The equation of state of the Hubbard model with exchange on the square lattice

Spin-½ electrons move on an infinite two-dimensional lattice. The bond vectors, in the lattice basis, are (1,0), (0,1). Each site has four bonds.

  H = Σ_bonds [−t T_ij + J S_i·S_j] + Σ_sites U d_i,

with T_ij = Σ_σ (c†_iσ c_jσ + h.c.), n_i = n_i↑ + n_i↓, d_i = n_i↑ n_i↓ and S_i the spin at i. Here t = 1, J = −1 and U = 8. Let e(n) be the ground-state energy per site at n electrons per site. What do bounds on it prove about the chemical potential, the charge gap at n = 1 and phase separation?

Bounds are rounded outwards (lower ones down, upper ones up), and the lines' intercepts down; a tiny safety margin can shift even round values. Percentages come from the printed numbers.

Lower bounds come from Anderson's argument. In a symmetry-averaged state equivalent terms have equal means, so one cell of H − μ Σ n_i has the same mean as any cluster operator h with the same total coefficient for each type of term. That mean is at least the lowest level of h over all particle numbers. The coefficients are optimized on the sites 00 01 02 11, and then on 00 01 02 10 11 12 20 21, there with T_ij and S_i·S_j allowed on further pairs, in 9 s a point. Sites are named by position, so 10 is the site at (1,0). Upper bounds are from mean-field states or strips in matrix-product states of bond dimension up to 64. The gap between the two is given relative to the energy that the upper bound gains over uncorrelated sites, filled at random so as to minimize just the on-site terms.

At n = 1, with sites numbered from 1 as listed, the coefficients on four sites, at μ = 4.83, round to
  h = −2(T_12 + T_23 + T_24)/3 − 2(S_1·S_2 + S_2·S_3 + S_2·S_4)/3 + 2.61(d_1 + d_3 + d_4)/3 + 5.39 d_2 − 1.93(n_1 + n_3 + n_4)/3 − 2.9 n_2.
With 0, 1, 2, … electrons the lowest levels are about 0.00, −3.39, −4.48, −5.04, −5.461, −5.457, −5.31, −4.64, −1.66. The proved minimum gives e ≥ −5.4609 + 4.83 ≥ −0.631.

The table's other lower bounds, including all those on 8 sites, come from separate certificates that are not shown. Unless stated otherwise, what follows uses the better lower bound in each row. Each certificate holds at every density, as a line of slope μ below e(n).
n | lower bound, 4 sites | lower bound, 8 sites | upper bound | uncorrelated sites | gap | the better bound's line
1/4 | −1.001 | −0.887 | −0.674 | 0 | 32% | −0.244 − 2.573n
1/3 | −1.177 | −1.011 | −0.788 | 0 | 28% | −0.594 − 1.251n
1/2 | −1.468 | −1.153 | −0.915 | 0 | 26% | −0.972 − 0.363n
2/3 | −1.374 | −1.115 | −0.954 | 0 | 17% | −1.601 + 0.728n
3/4 | −1.279 | −1.038 | −0.924 | 0 | 12% | −1.87 + 1.109n
1 | −0.631 | −0.501 | −0.499 | 0 | 0.40% | −5.439 + 4.938n
5/4 | 0.721 | 0.962 | 1.076 | 2.000 | 12% | −7.652 + 6.891n
Exactly, e(0) = 0 and e(2) = 8.

Since e is convex, its slopes on either side of n lie between those of any chords to a lower and a higher density. The best chords give:
  n = 1/4: μ ≥ (−0.887 − 0)/0.25 ≥ −3.55 and μ ≤ (−0.954 + 0.887)/(5/12) ≤ −0.16
  n = 1/3: μ ≥ (−1.011 − 0)/(1/3) ≥ −3.04 and μ ≤ (−0.954 + 1.011)/(1/3) ≤ 0.18
  n = 1/2: μ ≥ (−1.153 + 0.674)/0.25 ≥ −1.92 and μ ≤ (−0.924 + 1.153)/0.25 ≤ 0.92
  n = 2/3: μ ≥ (−1.115 + 0.788)/(1/3) ≥ −0.99 and μ ≤ (−0.499 + 1.115)/(1/3) ≤ 1.85
  n = 3/4: μ ≥ (−1.038 + 0.915)/0.25 ≥ −0.50 and μ ≤ (−0.499 + 1.038)/0.25 ≤ 2.16
  n = 1: μ ≥ (−0.501 + 0.924)/0.25 ≥ 1.69 and μ ≤ (1.076 + 0.501)/0.25 ≤ 6.31
  n = 5/4: μ ≥ (0.962 + 0.499)/0.25 ≥ 5.84 and μ ≤ (8 − 0.962)/0.75 ≤ 9.39
The charge gap at n = 1, the jump of the slope, is at most 6.31 − 1.69 = 4.62. Chords cannot show that it is positive.

If two densities coexist, e is linear between them. That rules out these pairs, and any that enclose them:
  0 and 1/2: mixed with weights 1/2 and 1/2, they have energy at least −0.577, but e(1/4) ≤ −0.674;
  1/2 and 1: mixed with weights 1/2 and 1/2, they have energy at least −0.827, but e(3/4) ≤ −0.924;
  3/4 and 5/4: mixed with weights 1/2 and 1/2, they have energy at least −0.038, but e(1) ≤ −0.499;
  1 and 2: mixed with weights 3/4 and 1/4, they have energy at least 1.624, but e(5/4) ≤ 1.076.

At a given μ the density minimizes e − μn. A line a + sn and a trial value Φ of e − μn then require a + (s − μ)n ≤ Φ.
  At μ = −0.5 the state with n = 1/2 reaches −0.665, so n ≥ (−0.665 + 0.244)/(−2.573 + 0.5) ≥ 0.20 and n ≤ (−0.665 + 1.870)/(1.109 + 0.5) ≤ 0.75.
  At μ = 1 the state with n = 3/4 reaches −1.674, so n ≥ (−1.674 + 0.972)/(−0.363 − 1) ≥ 0.51 and n ≤ (−1.674 + 5.439)/(4.938 − 1) ≤ 0.96.
  At μ = 3 the state with n = 1 reaches −3.499, so n ≥ (−3.499 + 1.870)/(1.109 − 3) ≥ 0.86 and n ≤ (−3.499 + 5.439)/(4.938 − 3) ≤ 1.01.
  At μ = 5 the state with n = 1 reaches −5.499, so n ≥ (−5.499 + 5.439)/(4.938 − 5) ≥ 0.96 and n ≤ (−5.499 + 7.652)/(6.891 − 5) ≤ 1.14.